The Ising ferromagnet in a field on a two-dimensional net with coordination 4, 5, 6 and 7, from its Lee–Yang zeros

The infinite net has sites A, B, C and D in each cell (r₁,r₂). The bonds are A–A(0,1), A–B, A–D, A–D(0,−1), B–B(0,1), B–C, B–D, B–D(0,−1), C–C(0,1), C–D(−1,0), D–D(0,1) and their translates, where a bare letter means cell 0. Relative to all spins up, each bond of unlike spins has weight u = e^(−2βJ) = 3/4, and each down spin z = e^(−2βh) = 2/3. Bound p = lim (ln Z)/N per site.

Bounds, including that on the zeros' angle, are rounded outwards (lower ones down, upper ones up). Gaps come from the printed numbers.

By Lee and Yang all zeros lie at z = e^(iθ), so p is the mean of g(x) = ½ ln(1/9 + (2/3)x) over x = 2 − 2cos θ in [0, 4], and g's derivatives alternate in sign. The cluster expansion p = Σ bₖzᵏ gives cₖ = ⟨cos kθ⟩ = −k bₖ, and then ⟨x⟩ = 2 − 2c₁, ⟨x²⟩ = 6 − 8c₁ + 2c₂, and so on.

A cell has one site of coordination 4, one site of coordination 5, one site of coordination 6 and one site of coordination 7, eleven bonds, six triangles and 14 four-rings. Expanding the density of down spins on Weitz's tree of self-avoiding walks gives, per cell of four sites:
4b₁ = u⁴ + u⁵ + u⁶ + u⁷, so c₁ ≈ −0.2163
4b₂ = u⁶ + (1/2)u⁸ + 2u⁹ + (1/2)u¹⁰ − (5/2)u¹² − 2u¹³ − (3/2)u¹⁴, so c₂ ≈ −0.1265
4b₃ = u⁸ − 2u¹⁰ + 5u¹¹ + (19/3)u¹² − 5u¹⁴ − (38/3)u¹⁵ − 9u¹⁶ − 3u¹⁷ + (10/3)u¹⁸ + 8u¹⁹ + 6u²⁰ + (10/3)u²¹, so c₃ ≈ −0.08080
4b₄ = u¹⁰ − (7/2)u¹² + 9u¹³ + 21u¹⁴ + 7u¹⁵ − (67/4)u¹⁶ − 42u¹⁷ − 44u¹⁸ − 26u¹⁹ + (33/4)u²⁰ + 53u²¹ + 68u²² + 39u²³ + (15/4)u²⁴ − 20u²⁵ − 30u²⁶ − 20u²⁷ − (35/4)u²⁸, so c₄ ≈ −0.07163
4b₅ = u¹² + u¹³ − 4u¹⁴ + 23u¹⁵ + 52u¹⁶ + 10u¹⁷ − 43u¹⁸ − 128u¹⁹ − (804/5)u²⁰ − 82u²¹ − 21u²² + 190u²³ + 383u²⁴ + (1596/5)u²⁵ + 121u²⁶ − 161u²⁷ − 360u²⁸ − 335u²⁹ − (714/5)u³⁰ + 19u³¹ + 105u³² + 119u³³ + 70u³⁴ + (126/5)u³⁵, so c₅ ≈ −0.06021
The next cₖ are about −0.0383, −0.0102, 0.0149.

For k = 0, 1, …, the moments mₖ = ⟨xᵏ⟩ begin 1, 79711/32768, then about 7.47742, 25.1328, 88.2924, 318.452. The means of (4 − x)xᵏ begin 51361/32768, then about 2.25293, 4.77684, 12.2389, 34.7179. These means, and the rules and series below, use the unrounded cₖ.

A Gauss, Radau or Lobatto rule replaces the spectrum by a few weighted nodes with the same moments up to order K, fixing none, one or both ends of x's range as nodes. The others are the roots of a polynomial that is orthogonal under the weight which vanishes at those ends. The rule integrates a Hermite interpolant of g, whose remainder has one sign, so rules with a node at 0 give lower bounds and the others upper bounds.
K = 1: Lobatto gives 0.39185 g(0) + 0.60815 g(4) ≈ −0.4305 + 0.3107, so p ≥ −0.120.
   Gauss gives g(2.433), so p ≤ 0.275.
K = 2: Radau gives 0.2086 g(0) + 0.7914 g(3.074) ≈ −0.2292 + 0.3048, so p ≥ 0.075.
   Radau gives 0.61164 g(1.4374) + 0.3884 g(4) ≈ 0.021 + 0.198, so p ≤ 0.219.
K = 3: Lobatto gives 0.1262 g(0) + 0.5653 g(2.120) + 0.3085 g(4) ≈ −0.139 + 0.119 + 0.158, so p ≥ 0.138.
   Gauss, from the roots of x² − 4.451x + 3.350, gives 0.4182 g(0.9595) + 0.58178 g(3.4915) ≈ −0.0599 + 0.2593, so p ≤ 0.200.
K = 4: Radau, from the roots of x² − 5.138x + 5.461, gives 0.08064 g(0) + 0.4265 g(1.502) + 0.4929 g(3.636) ≈ −0.089 + 0.023 + 0.229, so p ≥ 0.163.
   Radau, from the roots of x² − 3.4921x + 1.9718, gives 0.3089 g(0.7083) + 0.4527 g(2.784) + 0.2384 g(4) ≈ −0.083 + 0.153 + 0.122, so p ≤ 0.192.

Gaps are relative to the last row's midpoint, p ≈ 0.185.
K | p ≥ | p ≤ | gap/p
5 | 0.174 | 0.189 | 8.1%
6 | 0.1803 | 0.1870 | 3.6%
7 | 0.1830 | 0.1864 | 1.8%
8 | 0.1844 | 0.1861 | 0.92%
These rules and 8 exact moments took 3 s. Up to K = 1 the lower rules don't beat the trivial p ≥ 0. The cluster expansion begins with about 0.1442 + 0.02810 + 0.007981 + 0.003537 ≈ 0.1838. Over a range of z, K = 8 gives:
z | p ≥ | p ≤
1/10 | 0.022290 | 0.022291
1/4 | 0.058529 | 0.058530
1/2 | 0.12878 | 0.12895
2/3 | 0.1844 | 0.1861
3/4 | 0.2147 | 0.2187
9/10 | 0.269 | 0.285

The magnetization is M = ⟨(5/9)/(1/9 + (2/3)x)⟩. That function's derivatives have the opposite signs, so the K = 8 rules swap sides and give 0.501 ≤ M ≤ 0.526. The lowest node of the upper rule for p, x = 0.3784, proves that zeros come within 0.626 radians of z = 1.